Two-sided bounds for a Dirac particle in the Pöschl–Teller well

In the continuum in three dimensions (ħ = c = 1, unit mass), the radial Dirac equations are G′ + κG/r = (1 + E − V)F and F′ − κF/r = (1 − E + V)G, with V = −1.2 sech²(0.25r). Bound the lowest level above −1 for κ = −1 (1s1/2), κ = −2 (2p3/2) and κ = 1 (2p1/2). Errors are relative to the binding energy 1 − E.

Bounds are rounded outwards (lower ones down, upper ones up). Errors come from the printed numbers.

Eliminating F shows that Q = ∫[(G′ + κG/r)²/(1 + E − V) + (1 − E + V)G²] dr vanishes on an eigenfunction. Its denominator is positive for E > −1, as V ≤ 0. Completing the square with any guess y(r) for −F/G gives Q ≥ ∫(1 + y²)(L − E)G² dr, where L = V + (1 − y² + y′ − 2κy/r)/(1 + y²). So E ≥ inf L. Since Q falls as E rises, any G with Q < 0 at a trial energy under 1 puts a level below it (Talman's minimax). Averages are taken in G². From a simple start, and with coefficients from convex optimization, each step adds the term that does best and can be rounded and proved in interval arithmetic, with near ties going to the shorter formula. A few of the others, picked by rank, are compared with it, using unrounded and uncertified optima. The tables give L at a few radii, the lower bound's error, and the time to round and prove it. Errors are measured from the middle of a validated node count's interval.

Take κ = −1 (1s1/2).
1. With y = 0.3, L = V + (0.91 + 0.6/r)/1.09 ≥ 0.151, tightest at r ≈ 1.7.
2. Adding r/(100 + r²) removes 94% of the error. That gain would be 92% as large with r e^(−0.1r) and 26% with r/(0.5 + r). With y = 0.01 + 15.76r/(100 + r²), y′ + 2y/r = 0.02/r + 15.76(300 + r²)/(100 + r²)² and L ≥ 0.2872, tightest at r ≈ 1.4 and 9.8.
3. Adding e^(−0.1r) removes 95% of the error. That gain would be 84% as large with r/√(100 + r²) and 14% with r/(0.04 + r²). With y = −0.43 + 20.59r/(100 + r²) + 0.43082e^(−0.1r), y′ + 2y/r = −0.86/r + 20.59(300 + r²)/(100 + r²)² + 0.043082(20/r − 1)e^(−0.1r) and L ≥ 0.29503, tightest at r ≈ 0.60 and 2.1.
4. Adding r/√(25 + r²) removes 47% of the error. That gain would be 94% as large with r/(25 + r²) and 38% with r/(0.25 + r²). With y = −0.56 + 22.9r/(100 + r²) + 0.5622e^(−0.1r) − 0.0582r/√(25 + r²), y′ + 2y/r = −1.12/r + 22.9(300 + r²)/(100 + r²)² + 0.05622(20/r − 1)e^(−0.1r) − 0.0582(75 + 2r²)/(25 + r²)^(3/2) and L ≥ 0.29522, tightest at r ≈ 0.95 and 2.5.
A node count gives 0.2954358 < E < 0.2954359.
step | L(0.4) | L(1.1) | L(1.9) | L(3) | L(5) | error | time
1 | 1.023 | 0.222 | 0.159 | 0.302 | 0.608 | 21% | 20 ms
2 | 0.3201 | 0.2890 | 0.2894 | 0.3031 | 0.3171 | 1.2% | 90 ms
3 | 0.29535 | 0.29530 | 0.29508 | 0.29576 | 0.29739 | 0.058% | 0.3 s
4 | 0.29797 | 0.29525 | 0.29532 | 0.29534 | 0.29556 | 0.031% | 0.5 s
G = r e^(−0.71r) has ⟨V⟩ ≈ −0.90635 and ⟨0.71²/(1.323 − V)⟩ ≈ 0.22906, whose sum is below −0.677, so E ≤ 0.323 (3.9%). G = r e^(−1.29√(r² + 9)) has ⟨V⟩ ≈ −0.93635159 and ⟨(1.29r/√(9 + r²))²/(1.295467 − V)⟩ ≈ 0.23181824, whose sum is below −0.704533, so E ≤ 0.295467 (0.0044%). The Schrödinger equation gives about 0.30471, rest mass included, which these bounds exclude even without the node count.

Take κ = −2 (2p3/2).
1. With y = 0.4, L = V + (0.84 + 1.6/r)/1.16 ≥ 0.444, tightest at r ≈ 2.4.
2. Adding r e^(−r) removes 87% of the error. That gain would be 93% as large with r/(100 + r²). With y = 0.54 − 0.9r e^(−r), y′ + 4y/r = 2.16/r + 0.9(r − 5)e^(−r) and L ≥ 0.542, tightest at r ≈ 1.4 and 3.1.
3. Adding r e^(−0.1r) removes 66% of the error. That gain would be 96% as large with r/(100 + r²). With y = 0.14 − 0.284r e^(−r) + 0.1384r e^(−0.1r), y′ + 4y/r = 0.56/r + 0.284(r − 5)e^(−r) + 0.01384(50 − r)e^(−0.1r) and L ≥ 0.5519, tightest at r ≈ 1.3, 2.9 and 12.
A node count gives 0.5569551 < E < 0.5569552.
step | L(0.9) | L(1.8) | L(2.7) | L(3.9) | L(6) | error | time
1 | 1.115 | 0.504 | 0.450 | 0.554 | 0.737 | 25% | 20 ms
2 | 0.635 | 0.550 | 0.545 | 0.554 | 0.633 | 3.4% | 0.1 s
3 | 0.5677 | 0.5551 | 0.5521 | 0.5598 | 0.5820 | 1.1% | 0.2 s
G = r² e^(−0.86r) has ⟨V⟩ ≈ −0.75081 and ⟨0.86²/(1.572 − V)⟩ ≈ 0.32242, whose sum is below −0.428, so E ≤ 0.572 (3.4%). G = r² e^(−1.3√(r² + 9)) has ⟨V⟩ ≈ −0.77346075 and ⟨(1.3r/√(9 + r²))²/(1.557042 − V)⟩ ≈ 0.33050186, whose sum is below −0.442958, so E ≤ 0.557042 (0.020%).

Take κ = 1 (2p1/2).
1. With y = −1.14/r + 0.3, y′ − 2y/r = 3.42/r² − 0.6/r and L ≥ 0.42, tightest at r ≈ 2.4.
2. Adding r e^(−0.1r) removes 97% of the error. That gain would be 96% as large with r/(100 + r²). With y = −1.06/r − 0.084 + 0.1842r e^(−0.1r), y′ − 2y/r = 3.18/r² + 0.168/r − 0.01842(10 + r)e^(−0.1r) and L ≥ 0.5133, tightest at r ≈ 1.1, 2.6 and 9.6.
3. Adding 1/(5 + r) removes 44% of the error. That gain would be 64% as large with e^(−0.2r). With y = −1.05/r − 0.5 + 0.254r e^(−0.1r) + 2.0903/(5 + r), y′ − 2y/r = 3.15/r² + 1/r − 0.0254(10 + r)e^(−0.1r) − 2.0903(10 + 3r)/(r(5 + r)²) and L ≥ 0.5146, tightest at r ≈ 1.3 and 3.0.
A node count gives 0.516234 < E < 0.516235.
step | L(0.6) | L(1.5) | L(2.5) | L(3.7) | L(6) | error | time
1 | 0.776 | 0.529 | 0.421 | 0.524 | 0.754 | 20% | 70 ms
2 | 0.5249 | 0.5145 | 0.5135 | 0.5189 | 0.5289 | 0.61% | 0.2 s
3 | 0.5369 | 0.5150 | 0.5152 | 0.5157 | 0.5193 | 0.34% | 0.4 s
G = r² e^(−0.87r) has ⟨V⟩ ≈ −0.75719 and ⟨(3/r − 0.87)²/(1.533 − V)⟩ ≈ 0.28972, whose sum is below −0.467, so E ≤ 0.533 (3.5%). G = r² e^(−1.22√(r² + 6.25)) has ⟨V⟩ ≈ −0.7806360 and ⟨(3/r − 1.22r/√(6.25 + r²))²/(1.51647 − V)⟩ ≈ 0.2970992, whose sum is below −0.48353, so E ≤ 0.51647 (0.049%).

Without the node counts, the best bounds above put E(−2) − E(−1) between 0.2564 and 0.2619, and E(1) − E(−2) between −0.0425 and −0.0354, which fixes the sign of this spin–orbit splitting.